Forces and potentials from energy bounds for ¹A′ and ³A′ in LiHeH⁴⁺ (triangle with sides R and 3R/2 at 90°, R = 1.25 bohr)

Two electrons move in the continuum around fixed nuclei: Li is a distance R from H and He is 3R/2 from it, at an angle of 90°, where R = 1.25. In atomic units Ĥ = h₁ + h₂ + 1/r₁₂, with h = −∇²/2 − 3/r_Li − 1/r_H − 2/r_He. Energies omit the nuclear repulsion, 3/1.25 + 2/1.875 + 6/2.2535 ≈ 6.129. The point group is Cs, with Li at (0.88, 0, 0), H at (0, −0.88, 0) and He at (−1.33, 0.44, 0). In each of the sectors ¹A′ (totally symmetric) and ³A′, the levels are E₀ ≤ E₁ ≤ …, with each multiplet counted once. What does an enclosure of E₀ prove about the exact state?

Bounds are rounded outwards (lower ones and ρ down, upper ones up), and the factor 2λ + 2c − s is rounded up. Relative widths come from the printed numbers.

Certified lower bounds on the levels of h include −6.215 (1a′), −3.972 (2a′), −3.159 (3a′) and −2.542 (4a′). Their sums bound the levels of Ĥ, as the repulsion is positive. Bazley's projection, 1/r₁₂ ≥ (Q r₁₂ Q)⁻¹ with Q spanned by the pairs of 26 orbitals, restores part of it:

sector | some low configurations without repulsion | Bazley's E₀ ≥ | Bazley's E₁ ≥
¹A′ | (1a′)² −12.430, 1a′ 2a′ −10.187, 1a′ 3a′ −9.374 | −10.877 | −9.653
³A′ | 1a′ 2a′ −10.187, 1a′ 3a′ −9.374, 1a′ 4a′ −8.757 | −9.687 | −8.687

A normalized ψ of K correlated Gaussians has λ = ⟨Ĥ⟩ and r = (Ĥ − λ)ψ. Even with half its kinetic energy, h is certified to stay above −12. So with T the electrons' kinetic energy and any s > 0, Ĥ + c ≥ (T + s)/2 for c = 24 + s/2. Given ρ ≤ E₁ and μ ≥ ⟨r|(Ĥ + c)⁻¹|r⟩, the weighted Temple inequality bounds λ − E₀ by ε = μ(ρ + c)/(ρ − λ). Where Bazley's bound on E₀ is closer, ε is the distance to that. The part χ of ψ orthogonal to the exact state lies above ρ and has ⟨χ|Ĥ − E₀|χ⟩ ≤ ε, so ‖χ‖² ≤ b = ε/(ρ − λ) and ⟨χ|T|χ⟩ ≤ τ = 2ε + (2λ + 2c − s)b. By hydrogen's inequality ⟨χ|1/r|χ⟩ ≤ ‖χ‖‖∇χ‖, its 1/r₁₂ is at most √(bτ), and its Σ1/r over both electrons twice that. For an operator A ≥ 0, √⟨A⟩ obeys the triangle inequality, so the exact mean lies between the two values (√⟨ψ|A|ψ⟩ ± √⟨χ|A|χ⟩)², once the larger is divided by 1 − b. Each step is rounded outwards, with μ covering the rounding of λ, and each ± has one more unit in its last digit for the rounding of the root before it.

¹A′ has ρ = −9.653, s = 5 and c = 26.5. Some smaller bases give:

K | λ | μ | ε | b | τ | √(T in ψ) ± √τ | exact T
32 | −10.7409 | 0.00202 | 0.0313 | 0.0288 | 0.827 | 2.663 ± 0.911 | [3, 14]
64 | −10.74170 | 0.000247 | 0.00383 | 0.00352 | 0.102 | 2.663 ± 0.321 | [5.4, 9.0]
128 | −10.741800 | 2.60×10⁻⁵ | 0.000403 | 0.000371 | 0.0107 | 2.663 ± 0.105 | [6.5, 7.7]

At K = 256 (29 s), λ = −10.7418088 and μ = 3.53×10⁻⁶. Rounding up, ε = 0.0000547, b = 0.0000547/1.0888088 = 5.03×10⁻⁵, τ = 2·0.0000547 + 26.52·5.03×10⁻⁵ = 0.00145 and √(bτ) = 0.000271.

A | mean in ψ | its root ± √(bound in χ) | exact mean | relative width
T | 7.09199 | 2.6631 ± 0.0382 | [6.89, 7.30] | 5.8%
1/r₁₂ | 1.51638 | 1.2314 ± 0.0166 | [1.475, 1.558] | 5.5%
Σ1/r_Li | 5.24635 | 2.2905 ± 0.0234 | [5.13, 5.36] | 4.4%
Σ1/r_H | 1.72967 | 1.3152 ± 0.0234 | [1.66, 1.80] | 8.1%
Σ1/r_He | 0.94073 | 0.9699 ± 0.0234 | [0.895, 0.987] | 9.8%

³A′ has ρ = −8.687, s = 5 and c = 26.5. Some smaller bases give:

K | λ | μ | ε | b | τ | √(T in ψ) ± √τ | exact T
32 | −9.6747 | 0.00333 | 0.0123 | 0.0125 | 0.383 | 2.545 ± 0.620 | [3.7, 10.2]
64 | −9.67611 | 0.000448 | 0.00807 | 0.00816 | 0.250 | 2.545 ± 0.501 | [4.1, 9.4]
128 | −9.676290 | 4.64×10⁻⁵ | 0.000836 | 0.000846 | 0.0260 | 2.545 ± 0.163 | [5.6, 7.4]

At K = 256 (29 s), λ = −9.676306 and μ = 6.49×10⁻⁶. Rounding up, ε = 0.000117, b = 0.000117/0.989306 = 0.000119, τ = 2·0.000117 + 28.65·0.000119 = 0.00365 and √(bτ) = 0.000660.

A | mean in ψ | its root ± √(bound in χ) | exact mean | relative width
T | 6.47742 | 2.5451 ± 0.0606 | [6.17, 6.80] | 9.7%
1/r₁₂ | 0.48968 | 0.6998 ± 0.0258 | [0.454, 0.527] | 15%
Σ1/r_Li | 3.49123 | 1.8685 ± 0.0365 | [3.35, 3.63] | 8.0%
Σ1/r_H | 1.44901 | 1.2037 ± 0.0365 | [1.36, 1.54] | 12%
Σ1/r_He | 2.36035 | 1.5363 ± 0.0365 | [2.24, 2.48] | 10%

The total energy E is E₀ ∈ [λ − ε, λ] plus the centres' own [6.1292, 6.1293]. The virial theorem gives the force on a uniform stretch, −R dE/dR = E + ⟨T⟩:

state | E | E + ⟨T⟩ | dE/dR | the frame tends to
¹A′ | [−4.6127, −4.6125] | [2.2773, 2.6875] | [−2.15, −1.82] | expand
³A′ | [−3.5473, −3.5470] | [2.6227, 3.2530] | [−2.61, −2.09] | expand

The exact means are ordered as follows.
T: ³A′ < ¹A′
1/r₁₂: ³A′ < ¹A′
Σ1/r_Li: ³A′ < ¹A′
Σ1/r_H: ³A′ < ¹A′
Σ1/r_He: ¹A′ < ³A′